Ground-space overlaps and the gap of a 4-state chain with a matrix-product ground state

On an infinite chain with the states |0⟩, |1⟩, |2⟩, |3⟩, Ω has amplitudes ⋯A(s₁)A(s₂)⋯, where
A(0) = [[0,1], [−1,1]]
A(1) = [[1,−1], [−2,−1]]
A(2) = [[2,2], [0,0]]
A(3) = [[1,1], [−2,−1]]
In H = Σhᵢ, each h projects 2 adjacent sites on the kernel of their density matrix in Ω. Bound the bulk gap Δ.

All bounds are rounded outwards (lower ones down, upper ones up). Percentages come from the printed bounds.

The entries of A(s₁)A(s₂) give the 2-site states that occur in Ω:
(1,1): −|00⟩ − 2|01⟩ − 2|03⟩ + |10⟩ + 3|11⟩ + 2|12⟩ + 3|13⟩ − 2|20⟩ − 2|21⟩ + 4|22⟩ − 2|23⟩ − |30⟩ − |31⟩ + 2|32⟩ − |33⟩
(1,2): |00⟩ − |01⟩ − |03⟩ + 2|12⟩ + 2|13⟩ + 4|20⟩ − 4|21⟩ + 4|22⟩ + 2|30⟩ − 2|31⟩ + 2|32⟩
(2,1): −|00⟩ − 3|01⟩ − 2|02⟩ − 3|03⟩ + |10⟩ − 4|12⟩ + |30⟩ − 4|32⟩
(2,2): −2|02⟩ − 2|03⟩ − 3|10⟩ + 3|11⟩ − 4|12⟩ − |13⟩ − 3|30⟩ + 3|31⟩ − 4|32⟩ − |33⟩
They span 4 of 16 dimensions. Products of length 1 span all 2×2 matrices and 2 sites have exactly 4 zero-energy states. So on any longer stretch those differ only by their end indices, and Ω is the infinite chain's only one.

Lower bounds. Let εₘ be the least nonzero level of m consecutive terms with open ends. Terms more than 1 apart commute, so their products are ≥ 0, and ‖h‖ ≤ 1. Squaring the block and adding its translates, as Knabe did, then gives Δ ≥ (mεₘ − 1)/(m − 1). Gosset and Mozgunov's weights j(m + 1 − j) on the terms give (25/21)(ε₄ − 1/5) at m = 4. A semidefinite program also finds a γ for which H² − γH splits into positive m-term pieces and positive distant products, so Δ ≥ γ.
m | largest matrix | εₘ ≥ | Knabe | Gosset–Mozgunov | unknowns in the program | γ | seconds
2 | 64 | 0.4039 | none | none | 78 | 0.161 | 0.05
3 | 256 | 0.3436 | 0.0154 | 0.0605 | 1830 | 0.2617 | 3
4 | 1024 | 0.3099 | 0.0798 | 0.130 | – | not run | 0.8

The transfer map E(X) = ΣA(s)XA(s)ᵀ is [[6,4,4,7], [−4,−2,−1,1], [−4,−1,−2,1], [9,3,3,3]] on X₁₁,X₁₂,X₂₁,X₂₂. From (x + 1)(x − 11)(x² + 5x + 9) = 0 its top eigenvalue is λ = 11, with left eigenvector L = [[2,1], [1,2]] and right R = [[106,−23], [−23,102]]. The next in modulus is 3.00e^(±0.81πi), so the correlation length is 0.770.

Inner products of n-site ground states are entries of Eⁿ:
E²: [[67,33,33,71], [−3,−8,−9,−28], [−3,−9,−8,−28], [57,36,36,78]]
E³: [[777,382,382,748], [−202,−71,−70,−122], [−202,−70,−71,−122], [756,354,354,705]]
E⁴: [[8338,4206,4206,8447], [−1746,−962,−963,−1921], [−1746,−963,−962,−1921], [8049,4077,4077,8115]]
E⁵: [[92403,46075,46075,92119], [−20065,−9860,−9859,−19910], [−20065,−9859,−9860,−19910], [88713,44310,44310,88842]]
They fix δ = ‖G_XY G_YZ − G_XYZ‖, where G projects on the zero-energy states of adjacent stretches X, Y, Z. Following Fannes, Nachtergaele and Werner, cover the chain by blocks XY of m terms, s = |X| = |Z| sites apart. Each is at least εₘ(1 − G), and those projectors add up to an operator with gap at least 1 − 2δ. Averaging over the s placements gives Δ ≥ (s/m)εₘ(1 − 2δ):
2+1+2 sites: δ ≤ 0.561, no bound
2+2+2 sites: δ ≤ 0.209, Δ ≥ (2/3)·0.3436·0.582 ≥ 0.133
3+2+3 sites: δ ≤ 0.205, Δ ≥ (3/4)·0.3099·0.59 ≥ 0.137
Nachtergaele's martingale method instead sorts an excitation by the leftmost site Z at which it leaves the ground space. If YZ has n sites and m terms, X is infinite and δ√n < 1, then Δ ≥ εₘ(1 − δ√n)²/m:
∞+2+1 sites: δ ≤ 0.202, δ√3 ≤ 0.35, Δ ≥ 0.4039·0.65²/2 ≥ 0.0853
∞+3+1 sites: δ ≤ 0.058, δ√4 ≤ 0.116, Δ ≥ 0.3436·0.884²/3 ≥ 0.0895
∞+4+1 sites: δ ≤ 0.0128, δ√5 ≤ 0.029, Δ ≥ 0.3099·0.971²/4 ≥ 0.0730

One site has density matrix [[481,−147,154,182], [−147,555,−237,249], [154,−237,648,79], [182,249,79,351]]/2035. A single mode Σₓe^(ikx)(Oₓ − ⟨O⟩)Ω is orthogonal to Ω, so Δ is at most its energy f/S, where f and S are the Fourier sums over all x of ⟨O₀†HOₓ⟩ and of the connected Cₓ = ⟨O₀†Oₓ⟩. Cₓ and S come from unrounded values. The 9 best distinct bounds from the |s⟩⟨t|, with k the best multiple of π/2 or π/3 for each O:
O | ⟨O⟩ | C₀, C₁, C₂ | f | k | S | Δ ≤
|0⟩⟨0| | 13/55 | 546/3025, −0.0340, −0.00605 | 0.1997 − 0.01813 cos k | 2π/3 | 0.2324 | 0.899
|0⟩⟨1| | −0.0722 | 0.268, −0.0447, 0.00971 | 0.3531 − 0.02173 cos k | π | 0.3794 | 0.988
|1⟩⟨0| | −0.0722 | 0.231, −0.0447, 0.00971 | 0.307 − 0.0416 cos k | π | 0.343 | 1.02
|1⟩⟨2| | −0.116 | 0.305, −0.0136, −0.00211 | 0.400 − 0.00752 cos k | π | 0.327 | 1.25
|1⟩⟨3| | 0.122 | 0.158, −0.0398, 0.0159 | 0.2135 − 0.02086 cos k | π | 0.2788 | 0.841
|2⟩⟨1| | −0.116 | 0.259, −0.0136, −0.00211 | 0.347 − 0.0122 cos k | π | 0.281 | 1.28
|2⟩⟨2| | 0.318 | 0.217, 0.0144, −0.0277 | 0.2243 + 0.09162 cos k | 2π/3 | 0.2559 | 0.698
|3⟩⟨1| | 0.122 | 0.258, −0.0398, 0.0159 | 0.405 − 0.0227 cos k | π | 0.379 | 1.13
|3⟩⟨3| | 0.172 | 0.143, −0.0215, 0.00681 | 0.222 − 0.0145 cos k | π | 0.203 | 1.17
Optimizing a plane wave of one tensor that replaces the A's on 1, 2, 3, 4 sites (12, 48, 192, 768 parameters, 2 s) gives Δ ≤ 0.273, 0.2669, 0.2667, 0.2667 at k = π.

So 0.2617 ≤ Δ ≤ 0.2667, a width of 1.9% of the upper bound. Overlapping blocks reach 51% of the upper bound, and the martingale method 34%.